4 to 105 fermions held together by softened gravity

N identical fermions move in the three-dimensional continuum at zero total momentum, with H = Σpᵢ²/2m + Σv(rᵢⱼ) over all pairs and v(r) = −erf(r)/r. Units are ħ = m = 1. They have three spin states. Bound the bottom E of the spectrum when these hold 2 + 1 + 1, 3 + 3 + 2, 8 + 8 + 7 or 35 + 35 + 35 particles.

Bounds are rounded outwards (lower ones down, upper ones up), with each boson energy in the summary rounded up. Gaps come from the printed numbers.

Pairs. At zero total momentum H is the sum over pairs of ap² + v with a = 2/N (Hall–Post), so an even pair is above that operator's lowest even level, and an odd pair above its lowest odd one (0 if there is none). Even pairs outnumber odd ones by at most Σ(column − row) over the Young diagram whose columns are the spin populations.
Stars. H is also half the sum, over each choice of a central particle, of the others moving independently around it in ap² + v with a = 1/(N − 1) (Lévy-Leblond). They must fill its levels by Pauli's rule. Let Fₙ be the sum of the lowest n states; labels such as 1p count the levels within a partial wave. A spin state with n particles then contributes [(N − n)Fₙ + nFₙ₋₁]/2.
Upper bounds come from determinants of oscillator orbitals, the lowest being exp(−r²/2s), filled in the order x, y, z, xx, xy, xz, yy, …. With Q quanta, their internal kinetic energy is (Q + (3/2)(N − 1))/2s, and their potential energy is a sum of Talmi integrals Iₖ, the means of v in the densities r²ᵏ exp(−r²/2s). As v is concave in r², any tangent α + λr² lies above it, and that solvable problem bounds E from the same side (envelope theory).

N = 2 + 1 + 1. At a = 1/2 the even and odd levels are at least −0.3312 and −0.1228. The diagram gives 2, so at least 2 of the 6 pairs are odd, and E ≥ 4 × (−0.3312) + 2 × (−0.1228) ≥ −1.571. At a = 1/3 the lowest states are at or above −0.4140 (1s) and −0.1783 (1p ×3), so E ≥ F₂ + 4 F₁ = 1 × (−0.5923) + 4 × (−0.4140) ≥ −2.249. The determinant has Q = 1 and ⟨H⟩ = 2.75/s + 4I₀ + 2I₁. At s = 2.54, I₀, I₁, … ≈ −0.4576, −0.3302, so ⟨H⟩ ≈ 1.083 − 2.491 and E ≤ −1.408. The tangent at r = 3.36 has α ≈ −0.4464 and λ ≈ 0.01318, so E ≤ 6α + 5.5√(8λ) ≤ −0.892.

N = 3 + 3 + 2. At a = 1/4 the even and odd levels are at least −0.4742 and −0.2276. The diagram gives 0, so at least 14 of the 28 pairs are odd, and E ≥ 14 × (−0.4742) + 14 × (−0.2276) ≥ −9.83. At a = 1/7 the lowest states are at or above −0.5886 (1s) and −0.3421 (1p ×3), so E ≥ 5 F₃ + 6 F₂ + F₁ = 5 × (−1.2728) + 6 × (−0.9307) + 1 × (−0.5886) ≥ −12.54. The determinant has Q = 5 and ⟨H⟩ = 7.75/s + 12I₀ + 12I₁ + 4I₂. At s = 1.37, I₀, I₁, … ≈ −0.5835, −0.4410, −0.3611, so ⟨H⟩ ≈ 5.66 − 13.74 and E ≤ −8.08. The tangent at r = 2.47 has α ≈ −0.6057 and λ ≈ 0.03296, so E ≤ 28α + 15.5√(16λ) ≤ −5.70.

N = 8 + 8 + 7. At a = 2/23 the even and odd levels are at least −0.6818 and −0.4536. The diagram gives −55, so at least 154 of the 253 pairs are odd, and E ≥ 99 × (−0.6818) + 154 × (−0.4536) ≥ −137.4. At a = 1/22 the lowest states are at or above −0.7868 (1s), −0.5951 (1p ×3), −0.4684 (2s) and −0.4348 (1d ×5), so E ≥ 15 F₈ + 16 F₇ + 3.5 F₆ = 15 × (−4.3449) + 16 × (−3.9101) + 3.5 × (−3.4753) ≥ −139.9. The determinant has Q = 31 and ⟨H⟩ = 32/s + (481/8)I₀ + 117I₁ + (61/8)I₂ + (195/4)I₃ + (39/2)I₄. At s = 0.571, I₀, I₁, … ≈ −0.77098, −0.63397, −0.54078, −0.47473, −0.42606, so ⟨H⟩ ≈ 56.04 − 156.10 and E ≤ −100.0. The tangent at r = 1.69 has α ≈ −0.8402 and λ ≈ 0.09049, so E ≤ 253α + 64√(46λ) ≤ −81.9.

N = 35 + 35 + 35. At a = 2/105 the even and odd levels are at least −0.8958 and −0.7557. The diagram gives −1680, so at least 3570 of the 5460 pairs are odd, and E ≥ 1890 × (−0.8958) + 3570 × (−0.7557) ≥ −4391. At a = 1/104 the lowest states are at or above −0.9588 (1s), −0.8532 (1p ×3), −0.7620 (2s), −0.7537 (1d ×5), −0.6742 (2p ×3), −0.6607 (1f ×7), −0.6005 (3s), −0.5927 (2d ×5) and −0.5743 (1g ×9), so E ≥ 105 F₃₅ + 52.5 F₃₄ = 105 × (−23.4291) + 52.5 × (−22.8548) ≥ −3660. The determinant has Q = 315 and ⟨H⟩ = 235.5/s + ⟨V⟩. At s = 0.201, ⟨H⟩ ≈ 1172 − 4089 and E ≤ −2917. The tangent at r = 1.25 has α ≈ −0.98922 and λ ≈ 0.16058, so E ≤ 5460α + 471√(210λ) ≤ −2666.

Summary. The first bound puts every pair in the even level. The gap is between the best lower bound and the upper one, relative to the size of the lower bound.
N | no Pauli rule | parity | stars | upper bound | gap
2 + 1 + 1 | −1.988 | −1.571 | −2.249 | −1.408 | 10% (parity)
3 + 3 + 2 | −13.28 | −9.83 | −12.54 | −8.08 | 18% (parity)
8 + 8 + 7 | −172.5 | −137.4 | −139.9 | −100.0 | 27% (parity)
35 + 35 + 35 | −4892 | −4391 | −3660 | −2917 | 20% (stars)
Subtracting the energy of a Gaussian state of as many bosons proves that antisymmetry costs at least −1.571 + 1.906 = 0.335 for N = 4, −9.83 + 13.05 = 3.22 for N = 8, −137.4 + 171.8 = 34.4 for N = 23 and −3660 + 4889 = 1229 for N = 105.